Effective mass along ∇z from the ground state's density, in an orthorhombic lattice with space group Pma2

In the infinite continuum, H = −∇² + (∇²√ρ)/√ρ has ground state √ρ, where

ρ = 1 + 0.08 C₁ + 0.25 C₂ + 0.25 C₃ − 0.35 C₄
C₁ = cos y
C₂ = cos z
C₃ = sin x sin y
C₄ = cos y sin z

The coordinates are the phases of the reciprocal basis vectors, in which ∇² = ∂x² + 1.5∂y² + 2∂z². For small k along ∇z the lowest band is φ|k|². Bound φ = m/m*, which is also a mean-field condensate's superfluid fraction at this density.

Bounds are rounded outwards (lower ones down, upper ones up). Percentages come from the printed numbers.

For periodic u, the state √ρ exp(iκ(z + u)) has energy κ²J, where J = ⟨ρ|∇(z + u)|²⟩ is a mean over the cell. The best u is exact to order κ², so φ = min J/2. Subdividing the cell proves 0.41 ≤ ρ ≤ 1.59, so φ ≥ 0.41. By Cauchy–Schwarz, any conserved current also gives a lower bound. A uniform one gives φ ≥ 1/⟨1/ρ⟩ ≥ 0.91, and straight streamlines (Leggett) the mean of each line's harmonic mean, φ ≥ 0.93. At fixed z, ρ averages to 1 + 0.25 cos z, so the best u(z) gives the harmonic mean of that, φ ≤ 0.969.

Any u has a residual r = ∇·ρ∇(z + u), and correcting it would lower J by exactly ⟨r (−∇·ρ∇)⁻¹ r⟩. Replacing ρ there by its extremes puts the minimum between J − R/0.41 and J − R/1.59, where R = ⟨r (−∇²)⁻¹ r⟩. These eleven waves are needed, with −∇²f = tf:

wave | t | mean square
f₁ = sin z | 2 | 1/2
f₂ = cos y cos z | 3.5 | 1/4
f₃ = cos y | 1.5 | 1/2
f₄ = cos z | 2 | 1/2
f₅ = cos y sin z | 3.5 | 1/4
f₆ = sin x sin y sin z | 4.5 | 1/8
f₇ = cos 2y cos z | 8 | 1/4
f₈ = sin 2z | 8 | 1/2
f₉ = sin x sin 2y cos z | 9 | 1/8
f₁₀ = cos y cos 2z | 9.5 | 1/4
f₁₁ = cos 2y sin 2z | 14 | 1/4

∇z·∇C₁ = 0, ∇z·∇C₂ = −2 f₁, ∇z·∇C₃ = 0 and ∇z·∇C₄ = 2 f₂. So u = 0 has r = −0.5 f₁ − 0.7 f₂ and R = 0.5²×(1/2)/2 + 0.7²×(1/4)/3.5 ≈ 0.09750, giving 0.881 ≤ φ ≤ 0.970, which gains nothing from below. Next vary u in f₁ and f₂.

−∇·(C₁∇f₁) = 2 f₅
−∇·(C₂∇f₁) = 2 f₈
−∇·(C₃∇f₁) = 2 f₆
−∇·(C₄∇f₁) = −2 f₁₀
−∇·(C₁∇f₂) = f₄ + (5/2) f₇
−∇·(C₂∇f₂) = (3/4) f₃ + (11/4) f₁₀
−∇·(C₃∇f₂) = (5/2) f₉
−∇·(C₄∇f₂) = f₈ + (7/4) f₁₁

With coefficients c₁ and c₂, J = 2 + 0.5 c₁ + 0.35 c₂ + c₁² + 0.875 c₂². Near its minimum, u = −0.25 f₁ − 0.2 f₂ has J ≈ 1.90250 and
r = 0.0375 f₃ + 0.016 f₄ + 0.04 f₅ + 0.125 f₆ + 0.04 f₇ + 0.055 f₈ + 0.125 f₉ + 0.3125 f₁₀ − 0.1225 f₁₁.
Then R ≈ 0.00438 (its largest parts being 59% from f₁₀, 11% from f₃ and 9.9% from f₆), so 0.9459 ≤ φ ≤ 0.9499. The best u has the symmetry of ∇z·∇ρ, and all such waves up to a cutoff give:

symmetrized waves in u | J/2 ≤ | φ ≥ | φ ≤ | width/(1 − φ) | time
6 with t ≤ 3.5 | 0.9510 | 0.9462 | 0.9498 | 7.0% | 4 ms
16 with t ≤ 7.5 | 0.9508 | 0.9465 | 0.9497 | 6.3% | 1 ms
37 with t ≤ 13.5 | 0.94909 | 0.94846 | 0.94893 | 0.92% | 21 ms
87 with t ≤ 24 | 0.948812 | 0.948791 | 0.948807 | 0.031% | 4 ms
193 with t ≤ 42.5 | 0.9488027 | 0.9488004 | 0.9488021 | 0.0033% | 0.1 s
427 with t ≤ 74 | 0.94880163 | 0.94880159 | 0.94880163 | 7.8×10⁻⁵% | 26 ms

So 1.05396108 ≤ m*/m ≤ 1.05396114. Second order in ρ − 1 gives 1 − 0.09750/2, which is provably too high, by about 4.8% of 1 − φ. Along ∇x, φ lies in [0.9934, 0.9935], so that direction is lighter. Along ∇y, φ lies in [0.9730, 0.9731], so that direction is lighter.

Changing the modulation gives:

ρ | second order | certified φ
1 + 0.04 C₁ + 0.125 C₂ + 0.125 C₃ − 0.175 C₄ | 0.9878 | [0.9876, 0.9877]
1 + 0.25 C₂ + 0.25 C₃ − 0.35 C₄ | 0.9513 | [0.9489, 0.9490]
1 + 0.08 C₁ + 0.25 C₃ − 0.35 C₄ | 0.9825 | [0.9820, 0.9821]
1 + 0.08 C₁ + 0.25 C₂ − 0.35 C₄ | 0.9513 | [0.9492, 0.9493]
1 + 0.08 C₁ + 0.25 C₂ + 0.25 C₃ | 0.9688 | [0.9679, 0.9680]